Entropy of the hard-core lattice gas on the trilayer square lattice

The infinite trilayer square lattice has sites A, B and C in each cell (x,y). The bonds are A–A(1,0), A–A(0,1), A–B, B–B(1,0), B–B(0,1), B–C, C–C(1,0), C–C(0,1) and their translates, where a bare letter means cell 0. Each site holds n = 0 or 1 particles. The Boltzmann weight has a factor (1 − nᵢnⱼ) for each bond. Z sums these weights on a box of N sites with free boundaries. Bound p = lim (ln Z)/N, the entropy per site.

Bounds are rounded outwards (lower ones down, upper ones up). Gaps and percentages come from the printed numbers.

Label sublattices by x + y mod 2, and give the states 0, 1 independent probabilities (1, 0) on A₀, B₁ and C₀; (1/2, 1/2) on A₁, B₀ and C₁, which breaks no exclusion. No state has an entropy above p, so p ≥ 0.3465.

Order the sites by y, then x, then letter, and write the weight as a product of one factor W per site, which depends on that site and on a few earlier ones, its shield. Summing over the last site turns its W into a number R(shield), and so on backwards, so each site multiplies Z by between min R and max R. Moving a positive factor from some sites in one W to their translates in another leaves p unchanged, and can make R more even. Each site is numbered 0, and its shield 1, 2, … is the first k of its list, but always includes those before the semicolon, with which it interacts.
A: A(−1,0), A(0,−1); B(−1,0), B(0,−1), A(1,−1), B(1,−1), C(−1,0), A(2,−1), C(0,−1), B(2,−1), C(1,−1), A(3,−1)
B: A, B(−1,0), B(0,−1); C(−1,0), B(1,−1), C(0,−1), C(1,−1), B(2,−1), A(1,−1), C(2,−1), A(−1,0), A(2,−1)
C: B, C(−1,0), C(0,−1); C(1,−1), B(1,−1), C(2,−1), A, B(−1,0), B(2,−1), A(1,−1), C(3,−1), C(−2,0)
States that break an exclusion within the shield cannot occur, and are left out.

With nothing moved, only the sites that interact with site 0 matter.
A: W = (1 − n₀n₁)(1 − n₀n₂), so R(00) = 2, R(01) = R(10) = R(11) = 1.
B: W = (1 − n₀n₁)(1 − n₀n₂)(1 − n₀n₃), so R(000) = 2, and otherwise R = 1.
C: W = (1 − n₀n₁)(1 − n₀n₂)(1 − n₀n₃), so R(000) = 2, and otherwise R = 1.
Hence 1 × 1 × 1 ≤ e^(3p) ≤ 2 × 2 × 2, and 0.000 ≤ p ≤ 0.694.

At k = 2, move factors from 1 of A to 0 of A; 2 of A to 0 of A; 3 of B to 0 of B; 1 of C to 0 of B; 2 of C to 0 of C and 3 of C to 0 of C.
A: W = (1 − n₀n₁)(1 − n₀n₂) · (4/5)^(2n₀ − n₁ − n₂), so R(00) = 1 + 16/25 = 41/25, R(01) = R(10) = 5/4, R(11) = 25/16.
B: W = (1 − n₀n₁)(1 − n₀n₂)(1 − n₀n₃) · (2/3)^(n₀ − n₃) · (5/6)^n₀, so R(000) = 1 + 5/9 = 14/9, R(010) = R(100) = R(110) = 1, and otherwise R = 3/2.
C: W = (1 − n₀n₁)(1 − n₀n₂)(1 − n₀n₃) · (6/5)^(−2n₀ + n₁ + n₂ + n₃), so R(000) = 1 + 25/36 = 61/36, R(001) = R(010) = R(100) = 6/5, R(011) = R(101) = R(110) = 36/25, R(111) = 216/125.
Hence 5/4 × 1 × 6/5 ≤ e^(3p) ≤ 41/25 × 14/9 × 216/125, and 0.135 ≤ p ≤ 0.495.

Next, arbitrary moved factors are optimized for each side separately, the lower one by a local search. The upper bound is then the Markov entropy decomposition, which replaces the entropy per site by that of a site given its shield. Gaps are relative to Δ ≈ 0.376, the midpoint of the best bounds.
k | shield states | p ≥ | p ≤ | gap/Δ | time
2 | 20 | 0.339 | 0.482 | 38% | 0.1 s
3 | 22 | 0.339 | 0.455 | 31% | 0.1 s
4 | 33 | 0.339 | 0.432 | 25% | 0.1 s
5 | 53 | 0.344 | 0.402 | 15% | 0.1 s
6 | 87 | 0.350 | 0.392 | 11% | 0.2 s
8 | 204 | 0.360 | 0.392 | 8.5% | 0.2 s
10 | 485 | 0.367 | 0.388 | 5.6% | 0.4 s
12 | 1,138 | 0.369 | 0.382 | 3.5% | 2 s

The table's lower bounds first beat the product state's at k = 6. The Bethe approximation, 0.3673, lies 0.45% of Δ below the best lower bound. At k = 10, the upper bound is 0.694 with nothing moved, 0.482 with one-site factors, 0.406 with pairs and 0.388 with triples, as with all factors.

The local distribution that attains the k = 12 upper bound has, uncertified, ⟨nᵢ⟩ = 0.220, against 0.250 in the product state. With an added weight w^(nᵢ) for each site, w = 3/4 gives p ≤ 0.323 and w = 4/3 gives p ≤ 0.450. As p is convex in ln w, with slope ⟨nᵢ⟩, chords to p ≥ 0.369 prove 0.15 ≤ ⟨nᵢ⟩ ≤ 0.29, averaged over sites.